A few dressed operators in place of all of T1 and T2: 6 electrons in 5 orbitals of Sc(CH₂)₂⁻ with its Sc–C5 bond stretched to 4.20 Å

Sc(CH₂)₂⁻, linear at the metal, with its Sc–C5 bond stretched from 1.94 to 4.20 Å. Bond lengths in Å: C5–H6 1.09. We keep 6 electrons in 5 localized RHF/def2-SVP orbitals, and freeze the other 32. Filled in the mean field: 1 = σ(C5–H6), 2 = p(C5), 3 = σ(Sc–C5). Empty: 4 = σ*(Sc–C5), 5 = σ*(C5–H6).

H = Σ h_pq E_pq + ½ Σ (pq|rs)(E_pq E_rs − δ_qr E_ps), where E_pq = a_p†a_q + b_p†b_q, and a and b annihilate up and down electrons. Our bounds are for this finite model, defined by these rounded integrals, with h_pq = h_qp, (pq|rs) = (qp|rs) = (rs|pq) and all others zero. All energies are in millihartree.
h11 = −2440, h22 = −1902, h33 = −1056, h44 = −1731, h55 = −1562, h13 = 2, h14 = −26, h15 = −222, h34 = 454, h35 = −100, h45 = 53
(11|11) = 676, (11|22) = 464, (11|33) = 188, (11|44) = 418, (11|55) = 624, (22|22) = 518, (22|33) = 199, (22|44) = 435, (22|55) = 447, (33|33) = 217, (33|44) = 225, (33|55) = 186, (44|44) = 470, (44|55) = 410, (55|55) = 627
(12|12) = 49, (13|13) = 9, (14|14) = 39, (15|15) = 148, (23|23) = 7, (24|24) = 24, (25|25) = 27, (34|34) = 65, (35|35) = 9, (45|45) = 28
(11|13) = −19, (11|14) = 25, (11|15) = 16, (11|34) = −115, (11|35) = 43, (11|45) = 20, (22|13) = 5, (22|14) = 6, (22|15) = 95, (22|34) = −122, (22|35) = 20, (22|45) = 22, (33|13) = 7, (33|14) = −11, (33|15) = 23, (33|34) = −7, (33|35) = −3, (33|45) = −5, (44|13) = 11, (44|14) = −8, (44|15) = 99, (44|34) = −123, (44|35) = 15, (44|45) = 14, (55|13) = −18, (55|14) = 17, (55|15) = −7, (55|34) = −112, (55|35) = 44, (55|45) = 21
(12|23) = 8, (12|24) = −6, (12|25) = 30, (13|14) = −16, (13|15) = 19, (13|34) = −4, (13|45) = −10, (14|15) = −8, (14|34) = 5, (14|35) = −6, (14|45) = 28, (15|34) = −34, (15|35) = −9, (23|24) = −12, (23|25) = 6, (24|25) = −4, (34|35) = −11, (34|45) = −5, (35|45) = −7

Can we bound the energy E of the lowest singlet to within 0.3 with a few well-chosen sums of cubic operators? The variational 2-RDM (two-electron reduced density matrix) lower bound, or bootstrap, is a semidefinite program. Its unknowns are the one- and two-body moments (expectation values), and it minimizes ⟨H⟩ under conditions that the true state meets. The moments that it finds, the minimizer, need not be those of any state. They can be taken real, and averaged over spin rotations and the changes of orbitals' signs that leave H unchanged. We start with the sum rules ⟨N⟩ = 6, ⟨E_pq N⟩ = 6⟨E_pq⟩ and ⟨S²⟩ = 0, and with ⟨O†O⟩ ≥ 0 for every O that removes two electrons (the P condition), adds two (Q) or moves one (G). The three-index conditions T1 and T2 are large, so we impose them only on a few chosen operators, such as eigenvectors of their matrices at the current minimizer. Each can give a separate inequality, or a row of a small matrix, which covers their combinations too. At each step we try further conditions, shortlist them by their results, and from that list keep the cheapest that meets the target, or else the cheapest that gains at least two thirds as much as the best.

For orbital 1, say, α1 = a1†a1, β1 = b1†b1, α1′ = 1 − α1, n1 = E11, m1 = 2 − n1, S1 is its spin, and z1 and d1 project on zero and double occupation. A configuration lists the number of electrons in each orbital. The upper bound comes from a trial state, here the lowest singlet eigenvector, at −6144.347. Its main configurations, with their weights rounded down, are 22200 90.2%, 20220 5.6%, 22020 1.3%, 20211 0.71%, 02202 0.67%, 22110 0.55%. Numbers are computed in floating point unless they are called proved. Proved bounds are rounded outwards. Unproved energies and gains can be off by 1 in their last digit, as we round them so that they add up. Working uses the printed numbers, an expectation value given without working uses the unrounded moments, and a 0 may be a small number rounded.

Step 1. P, Q and G give −6146.024, which leaves a gap of 1.677. We show a few of the moments, rounded, in units of 10⁻⁴. We mostly pick ones that differ a lot from the trial state's, or that a test below depends on.
moment | meaning | trial state | minimizer
d5 | σ*(C5–H6) doubly occupied | 82 | 98
m2 | holes in p(C5) | 1300 | 1390
n4 | electrons in σ*(Sc–C5) | 1610 | 1721
S2·S4 | spin correlation of p(C5) and σ*(Sc–C5) | 0 | −142
E41² | a pair from σ(C5–H6) to σ*(Sc–C5) | −387 | −705
E41E45 | electrons from σ(C5–H6) to σ*(Sc–C5) and from σ*(C5–H6) to σ*(Sc–C5) | 1 | −40
E41E53 | electrons from σ(C5–H6) to σ*(Sc–C5) and from σ(Sc–C5) to σ*(C5–H6) | −122 | 47
Against the trial state, the minimizer changes the terms of H that move no electrons by +2.23. Among the others, it saves most on moving a pair from σ(C5–H6) to σ*(Sc–C5) (−1.24), then two electrons from σ(C5–H6) and σ(Sc–C5) to σ*(Sc–C5) and σ*(C5–H6) (−0.89), then a pair from p(C5) to σ*(C5–H6) (−0.84).

Erdahl's T1 condition is ⟨O†O + OO†⟩ ≥ 0 for any sum O of products of three annihilators. The three-body terms cancel. T2 is like T1, but for products of a creator followed by two annihilators.
We count one eigenvector for each spin multiplet, and mark the quartets with a star. T1's lowest eigenvalues are −34, −27, −26, −25, −18, −15. T2's lowest eigenvalues are −62, −46*, −45, −44, −40, −38. The lowest eigenvector of T2 begins 0.55 a4†b5a1 + 0.38 a4†b4a4 − 0.31 a4†a5b1 − 0.27 a1†b4a1 + 0.25 b5†b5b4. These terms carry 68% of its weight, and on their own give ⟨O†O + OO†⟩ = 671, so the small terms are what makes it negative.

To find the numbered tests, we scan thousands of simple three-index inequalities at the minimizer, and pick a few that it breaks, favouring short ones with a large estimated gain.

(1) This tests the amplitude for moving a pair from σ*(Sc–C5) to σ*(C5–H6) with the T2 operators u = b5†a4a5, v = b4†a1a5 and w = b5†a1a4, writing (u,v) for ⟨u†v + vu†⟩.
(u,u) = ⟨α4α5β5′ + α4′α5′β5⟩ = ⟨β5 + α4α5 − α4β5 − α5β5⟩ = 153 + 30 − 83 − 98 = 2
(v,v) = ⟨α1β4′α5 + α1′β4α5′⟩ = ⟨α5 + α1′β4 − α1′α5 − β4α5⟩ = 153 + 46 − 99 − 83 = 17
(w,w) = ⟨α1α4β5′ + α1′α4′β5⟩ = ⟨α4 − α1′α4 + α1′β5 − α4β5⟩ = 860 − 37 + 89 − 83 = 829
(u,v) = ⟨−a4†b4†b5a1⟩ = 20
(u,w) = ⟨−a5†a1α4 + a5†a1β5⟩ = −(−26) + 18 = 44
(v,w) = ⟨−a5†b5†b4a4⟩ = −121
For O = 6u − 5v − w, (O,O) = 36(2) + 25(17) + 829 − 60(20) − 12(44) + 10(−121) = −1612, which is impossible. The trial state gives 351.

T2′ extends T2 by letting each of its two squares add its own single annihilators, on any of the same orbitals, to O. Braces limit O to some orbitals. Eigenvectors halfway to the trial state are taken at the mean of its moments and the minimizer's. Hastings's perturbative operators are [T, a_p] for empty p and [T†, a_p] for filled p, where T = ½ Σ (pi|qj) E_pi E_qj/(ε_i + ε_j − ε_p − ε_q), over filled i, j and empty p, q, has the double excitations of first-order perturbation theory, and ε is the diagonal of the Fock matrix.
A condition's cost is its number of Lagrange multipliers: one for an equation or inequality, and r(r + 1)/2 for each spin block with r rows, which makes 1000 for P, Q and G. Its gain is the rise in the bound when we add it and solve again.
To search for good orbitals for a type of condition, we estimate the gains of many choices, solve with up to three of the most promising, and list the best. Other candidates may just take the orbitals of a numbered test. In all we solve with 13 conditions, and list 12.
condition | cost | gain
4 lowest T1 eigenvectors as separate inequalities | 4 | 0.232
4 lowest T2 eigenvectors as separate inequalities | 4 | 0.434
(1) with any coefficients | 6 | 0.124
4 lowest T2 eigenvectors as one matrix | 7 | 0.466
4 lowest T2 eigenvectors halfway to the trial state as one matrix | 7 | 0.478
8 lowest T2 eigenvectors as separate inequalities | 8 | 0.579
4 lowest T1 eigenvectors as one matrix | 10 | 0.332
4 lowest T1 eigenvectors halfway to the trial state as one matrix | 10 | 0.428
8 lowest T1 eigenvectors as one matrix | 36 | 0.455
T1 on {1,4,5} | 37 | 0.387
T2′ on the commutators [H, a_p] | 120 | 0.000
T2′ on the perturbative operators | 120 | 0.057
We keep the 4 lowest T2 eigenvectors as separate inequalities, and the gap falls to 1.243.

Step 2.
moment | meaning | trial state | minimizer
m2 | holes in p(C5) | 1300 | 1557
z1 | σ(C5–H6) empty | 78 | 85
S2·S4 | spin correlation of p(C5) and σ*(Sc–C5) | 0 | −206
E54 | an electron from σ*(Sc–C5) to σ*(C5–H6) | −431 | −476
E31E54 | electrons from σ(C5–H6) to σ(Sc–C5) and from σ*(Sc–C5) to σ*(C5–H6) | 148 | 237

T1's lowest eigenvalues are −22, −15, −13, −11, −9.0, −6.3. T2's lowest eigenvalues are −37, −30, −29, −26, −25*, −24. The lowest eigenvector of T2 begins 0.40 a4†a5b1 + 0.24 a4†a5b4 + 0.24 b4†b5b1 − 0.22 a4†a5b3 + 0.21 a4†b4a4. These terms carry 37% of its weight, and on their own give ⟨O†O + OO†⟩ = 111.

(2) This tests the amplitude for moving two electrons from σ(C5–H6) and σ*(Sc–C5) to σ(Sc–C5) and σ*(C5–H6) with the T2 operators u = b1†a1a5, v = b1†a1a4 and w = b3†a1a4.
(u,u) = ⟨α1β1′α5 + α1′β1α5′⟩ = ⟨α1′ − α1′β1′ − α1′α5 + β1′α5⟩ = 102 − 85 − 95 + 85 = 7
(v,v) = ⟨α1β1′α4 + α1′β1α4′⟩ = ⟨α1′ − α1′β1′ − α1′α4 + β1′α4⟩ = 102 − 85 − 28 + 32 = 21
(w,w) = ⟨α1β3′α4 + α1′β3α4′⟩ = ⟨α1′ − α1′β3′ − α1′α4 + β3′α4⟩ = 102 − 28 − 28 + 162 = 208
(u,v) = ⟨−a5†a4α1′ + a5†a4β1′⟩ = −(−12) + (−7) = 5
(u,w) = ⟨−a5†b3†b1a4⟩ = −48
(v,w) = ⟨b3†b1α1′ − b3†b1α4⟩ = −7 − (−32) = 25
For O = 5u − 2v + w, (O,O) = 25(7) + 4(21) + 208 − 20(5) + 10(−48) − 4(25) = −213, which is impossible. The trial state gives 47. Mixing in 213/260 ≈ 82% of the trial state would repair it, so alone it can close at most that much of the gap.

Three sets in braces give the orbitals for each of O's three factors.
condition | cost | gain
lowest T1 eigenvector | 1 | 0.074
(2) alone | 1 | 0.098
4 lowest T1 eigenvectors as separate inequalities | 4 | 0.177
4 lowest T2 eigenvectors as separate inequalities | 4 | 0.319
8 lowest T1 eigenvectors as separate inequalities | 8 | 0.246
4 lowest T1 eigenvectors as one matrix | 10 | 0.241
4 lowest T2 eigenvectors as one matrix | 10 | 0.351
8 lowest T2 eigenvectors as one matrix | 29 | 0.458
4 lowest T2 eigenvectors in one matrix with those kept | 29 | 0.390
T1 on {5}{1,5}{1,3,4} | 39 | 0.040
We keep the 4 lowest T2 eigenvectors as separate inequalities, and the gap falls to 0.924.

Step 3.
moment | meaning | trial state | minimizer
n4 | electrons in σ*(Sc–C5) | 1610 | 1692
m1n5 | holes in σ(C5–H6) times electrons in σ*(C5–H6) | 324 | 351
S2·S4 | spin correlation of p(C5) and σ*(Sc–C5) | 0 | −16
E51² | a pair from σ(C5–H6) to σ*(C5–H6) | −1686 | −1724
E54² | a pair from σ*(Sc–C5) to σ*(C5–H6) | 174 | 189

T1's lowest eigenvalues are −9.3, −8.5, −6.3, −4.2, −3.5, −2.7. T2's lowest eigenvalues are −15, −15, −13, −13, −12, −11.

(3) This tests the amplitude for moving a pair from σ*(Sc–C5) to σ*(C5–H6) with the T1 operators u = a1a5b5, v = a1a4b5 and w = a1a4b4.
(u,u) = ⟨α1α5β5 + α1′α5′β5′⟩ = ⟨α1′ − α1′α5 − α1′β5 + α5β5⟩ = 99 − 93 − 82 + 88 = 12
(v,v) = ⟨α1α4β5 + α1′α4′β5′⟩ = ⟨α1′ − α1′α4 − α1′β5 + α4β5⟩ = 99 − 18 − 82 + 62 = 61
(w,w) = ⟨α1α4β4 + α1′α4′β4′⟩ = ⟨α1′ − α1′α4 − α1′β4 + α4β4⟩ = 99 − 18 − 21 + 750 = 810
(u,v) = ⟨−a5†a4α1′ + a5†a4β5⟩ = −(−14) + (−24) = −10
(u,w) = ⟨a5†b5†b4a4⟩ = 95
(v,w) = ⟨−b5†b4α1′ + b5†b4α4⟩ = −(−11) + (−183) = −172
For O = 6u − 2v − w, (O,O) = 36(12) + 4(61) + 810 − 24(−10) − 12(95) + 4(−172) = −102, which is impossible. The trial state gives 93. So alone it can close at most 102/195 ≈ 52% of the gap.

We solve with 12 conditions, and list 10.
condition | cost | gain
lowest T2 eigenvector | 1 | 0.060
(3) alone | 1 | 0.011
4 lowest T1 eigenvectors as separate inequalities | 4 | 0.118
4 lowest T2 eigenvectors as separate inequalities | 4 | 0.210
7 lowest T1 eigenvectors as separate inequalities | 7 | 0.205
4 lowest T1 eigenvectors as one matrix | 10 | 0.229
4 lowest T1 eigenvectors halfway to the trial state as one matrix | 10 | 0.298
4 lowest T2 eigenvectors as one matrix | 10 | 0.230
T1 on {1,4,5} | 37 | 0.087
4 lowest T2 eigenvectors in one matrix with those kept | 67 | 0.353
We keep the 4 lowest T1 eigenvectors halfway to the trial state as one matrix, and the gap falls to 0.626.

Step 4.
moment | meaning | trial state | minimizer
m1 | holes in σ(C5–H6) | 191 | 187
m2 | holes in p(C5) | 1300 | 1463
n4 | electrons in σ*(Sc–C5) | 1610 | 1759
E54 | an electron from σ*(Sc–C5) to σ*(C5–H6) | −431 | −470
E31E54 | electrons from σ(C5–H6) to σ(Sc–C5) and from σ*(Sc–C5) to σ*(C5–H6) | 148 | 176
Against the trial state, the minimizer changes the terms of H that move no electrons by +1.61. Among the others, it saves most on moving an electron from σ*(Sc–C5) to σ*(C5–H6) (−0.88), then a pair from p(C5) to σ*(Sc–C5) (−0.48), then a pair from σ(C5–H6) to σ*(C5–H6) (−0.42).

T1's lowest eigenvalues are −8.7, −7.1, −2.8, −2.4, −2.1, −1.1. T2's lowest eigenvalues are −17, −16, −13, −13, −11, −11*. The lowest eigenvector of T2 begins 0.33 a3†a5b1 + 0.31 a3†a4b3 + 0.29 b3†b5b1 + 0.27 a3†a5b3 + 0.26 a4†a5b1. These terms carry 43% of its weight, and on their own give ⟨O†O + OO†⟩ = 18.

(4) This tests the amplitude for moving two electrons from σ(C5–H6) and σ*(Sc–C5) to σ(Sc–C5) and σ*(C5–H6) with the T2 operators u = b1†a1a5, v = b5†a4a5 and w = b3†a1a4.
(u,u) = ⟨α1β1′α5 + α1′β1α5′⟩ = ⟨α1′ − α1′β1′ − α1′α5 + β1′α5⟩ = 94 − 80 − 90 + 78 = 2
(v,v) = ⟨α4α5β5′ + α4′α5′β5⟩ = ⟨β5 + α4α5 − α4β5 − α5β5⟩ = 151 + 16 − 73 − 85 = 9
(w,w) = ⟨α1β3′α4 + α1′β3α4′⟩ = ⟨α1′ − α1′β3′ − α1′α4 + β3′α4⟩ = 94 − 17 − 19 + 157 = 215
(u,v) = ⟨−a1†b5†b1a4⟩ = 3
(u,w) = ⟨−a5†b3†b1a4⟩ = −29
(v,w) = ⟨a5†b3†b5a1⟩ = 2
For O = 7u − 2v + w, (O,O) = 49(2) + 4(9) + 215 − 28(3) + 14(−29) − 4(2) = −149, which is impossible. The trial state gives 111.

We solve with 11 conditions, and list 10.
condition | cost | gain
4 lowest T1 eigenvectors as separate inequalities | 4 | 0.060
4 lowest T2 eigenvectors as separate inequalities | 4 | 0.139
(4) with any coefficients | 6 | 0.035
4 lowest T1 eigenvectors as one matrix | 10 | 0.073
4 lowest T2 eigenvectors as one matrix | 10 | 0.168
4 lowest T2 eigenvectors halfway to the trial state as one matrix | 10 | 0.177
7 lowest T1 eigenvectors as one matrix | 28 | 0.089
4 lowest T1 eigenvectors in one matrix with those kept | 36 | 0.091
T1 on {3}{4,5}{1,3,5} | 51 | 0.022
4 lowest T2 eigenvectors in one matrix with those kept | 67 | 0.239
We keep the 4 lowest T2 eigenvectors halfway to the trial state as one matrix, and the gap falls to 0.449.

Step 5. The unit is now 10⁻⁵.
moment | meaning | trial state | minimizer
m1 | holes in σ(C5–H6) | 1913 | 1887
n4 | electrons in σ*(Sc–C5) | 16099 | 17555
z1 | σ(C5–H6) empty | 785 | 793
S2·S4 | spin correlation of p(C5) and σ*(Sc–C5) | 0 | −249
E54 | an electron from σ*(Sc–C5) to σ*(C5–H6) | −4309 | −4648

T1's lowest eigenvalues are −77, −69, −59, −39, −23, −16. T2's lowest eigenvalues are −152, −146, −136, −117*, −112, −108. The lowest eigenvector of T2 begins 0.44 a3†b2a1 + 0.38 a2†b2a2 − 0.25 a1†b2a1 + 0.23 b3†b2b1 − 0.22 a2†a5b3. These terms carry 50% of its weight, and on their own give ⟨O†O + OO†⟩ = 2697.

(5) This tests the amplitude for moving an electron from σ(C5–H6) to σ*(C5–H6) with the T2 operators u = b1†a1a5, v = b1†a1a3 and w = b1†a3a5.
(u,u) = ⟨α1β1′α5 + α1′β1α5′⟩ = ⟨α1′ − α1′β1′ − α1′α5 + β1′α5⟩ = 944 − 793 − 897 + 780 = 34
(v,v) = ⟨α1β1′α3 + α1′β1α3′⟩ = ⟨β1′ − α1′β1′ + α1′α3′ − β1′α3′⟩ = 944 − 793 + 96 − 167 = 80
(w,w) = ⟨β1′α3α5 + β1α3′α5′⟩ = ⟨α3′ − β1′α3′ + β1′α5 − α3′α5⟩ = 2147 − 167 + 780 − 231 = 2529
(u,v) = ⟨−a5†a3α1′ + a5†a3β1′⟩ = −(−3) + 23 = 26
(u,w) = ⟨−a3†a1 + a3†a1β1′ + a3†a1α5⟩ = −(−205) + (−20) + (−30) = 155
(v,w) = ⟨−a5†a1β1′ + a5†a1α3′⟩ = −107 + (−200) = −307
For O = 6u − 5v − w, (O,O) = 36(34) + 25(80) + 2529 − 60(26) − 12(155) + 10(−307) = −737, which is impossible. The trial state gives 1196.

condition | cost | gain
4 lowest T1 eigenvectors as separate inequalities | 4 | 0.036
4 lowest T2 eigenvectors as separate inequalities | 4 | 0.060
(5) with any coefficients | 6 | 0.007
4 lowest T2 eigenvectors as one matrix | 7 | 0.063
8 lowest T2 eigenvectors as separate inequalities | 8 | 0.075
4 lowest T1 eigenvectors as one matrix | 10 | 0.059
4 lowest T1 eigenvectors halfway to the trial state as one matrix | 10 | 0.072
4 lowest T1 eigenvectors in one matrix with those kept | 36 | 0.087
T1 on {5}{4,5}{1,3,4} | 39 | 0.009
4 lowest T2 eigenvectors in one matrix with those kept | 108 | 0.132
We keep the 4 lowest T2 eigenvectors in one matrix with those kept, and the gap falls to 0.317.

Step 6.
moment | meaning | trial state | minimizer
n4 | electrons in σ*(Sc–C5) | 16099 | 16959
z2 | p(C5) empty | 6501 | 6628
S2·S4 | spin correlation of p(C5) and σ*(Sc–C5) | 0 | −425
E54 | an electron from σ*(Sc–C5) to σ*(C5–H6) | −4309 | −4506
E51² | a pair from σ(C5–H6) to σ*(C5–H6) | −16856 | −17028

T1's lowest eigenvalues are −42, −41, −30, −24, −20, −10. T2's lowest eigenvalues are −85, −71, −66, −63*, −62, −62*. The lowest eigenvector of T2 begins 0.43 a3†a4b3 − 0.32 a3†b3a1 + 0.24 b3†b4b3 − 0.24 b4†b5b3 − 0.22 a4†a5b3. These terms carry 45% of its weight, and on their own give ⟨O†O + OO†⟩ = 6168.

(6) This tests the spins and occupations of p(C5), σ(Sc–C5) and σ*(Sc–C5) with the T2 operators u = b2†a2a4, v = b3†a3a4 and w = b2†a2a5.
(u,u) = ⟨α2β2′α4 + α2′β2α4′⟩ = ⟨α2′ − α2′β2′ − α2′α4 + β2′α4⟩ = 6901 − 6628 − 6451 + 6167 = −11, which is already impossible
(v,v) = ⟨α3β3′α4 + α3′β3α4′⟩ = ⟨α3′ − α3′β3′ − α3′α4 + β3′α4⟩ = 2085 − 1613 − 1961 + 1563 = 74
(w,w) = ⟨α2β2′α5 + α2′β2α5′⟩ = ⟨α2′ − α2′β2′ − α2′α5 + β2′α5⟩ = 6901 − 6628 − 497 + 521 = 297
(u,v) = ⟨−a2†b3†b2a3⟩ = −20
(u,w) = ⟨−a5†a4α2′ + a5†a4β2′⟩ = −(−1695) + (−1673) = 22
(v,w) = 0
For O = 9u + 3v − w, (O,O) = 81(−11) + 9(74) + 297 + 54(−20) − 18(22) − 6(0) = −1404, which is impossible. The trial state gives 560.

condition | cost | gain
lowest T2 eigenvector | 1 | 0.038
4 lowest T1 eigenvectors as separate inequalities | 4 | 0.025
4 lowest T2 eigenvectors as separate inequalities | 4 | 0.061
(6) with any coefficients | 6 | 0.009
4 lowest T2 eigenvectors as one matrix | 7 | 0.063
4 lowest T1 eigenvectors as one matrix | 10 | 0.028
4 lowest T1 eigenvectors halfway to the trial state as one matrix | 10 | 0.033
4 lowest T1 eigenvectors in one matrix with those kept | 36 | 0.037
4 lowest T2 eigenvectors in one matrix with those kept | 159 | 0.081
We keep the lowest T2 eigenvector, and the gap falls to 0.279.

These six additions cost 137, and meet the target. Leaving out each addition in turn would lose 0.000, 0.000, 0.356, 0.000, 0.155 and 0.038. So step 4's addition, the costliest that the target can spare, could now be dropped, which would save 10 and leave a gap of 0.279. For comparison, P, Q and G would leave 0.533 with all of T1 at a cost of 875, or 0.020 with all of T2′ at a cost of 10455.

For the conditions that we kept, the Lagrange multipliers write H as a constant plus terms with nonnegative expectation values (a sum-of-squares certificate, too long to print). Rounding them and the trial state, checking in exact arithmetic and rounding the result outwards proves −6144.627 ≤ E ≤ −6144.347.
Evaluating the certificate in the trial state shows where the remaining gap is, rounded so as to add up: 0.011 in P, 0.054 in Q, 0.096 in G, 0.038 in step 3's addition, 0.071 in step 5's addition and 0.009 in step 6's addition. The other conditions have under 0.001 each.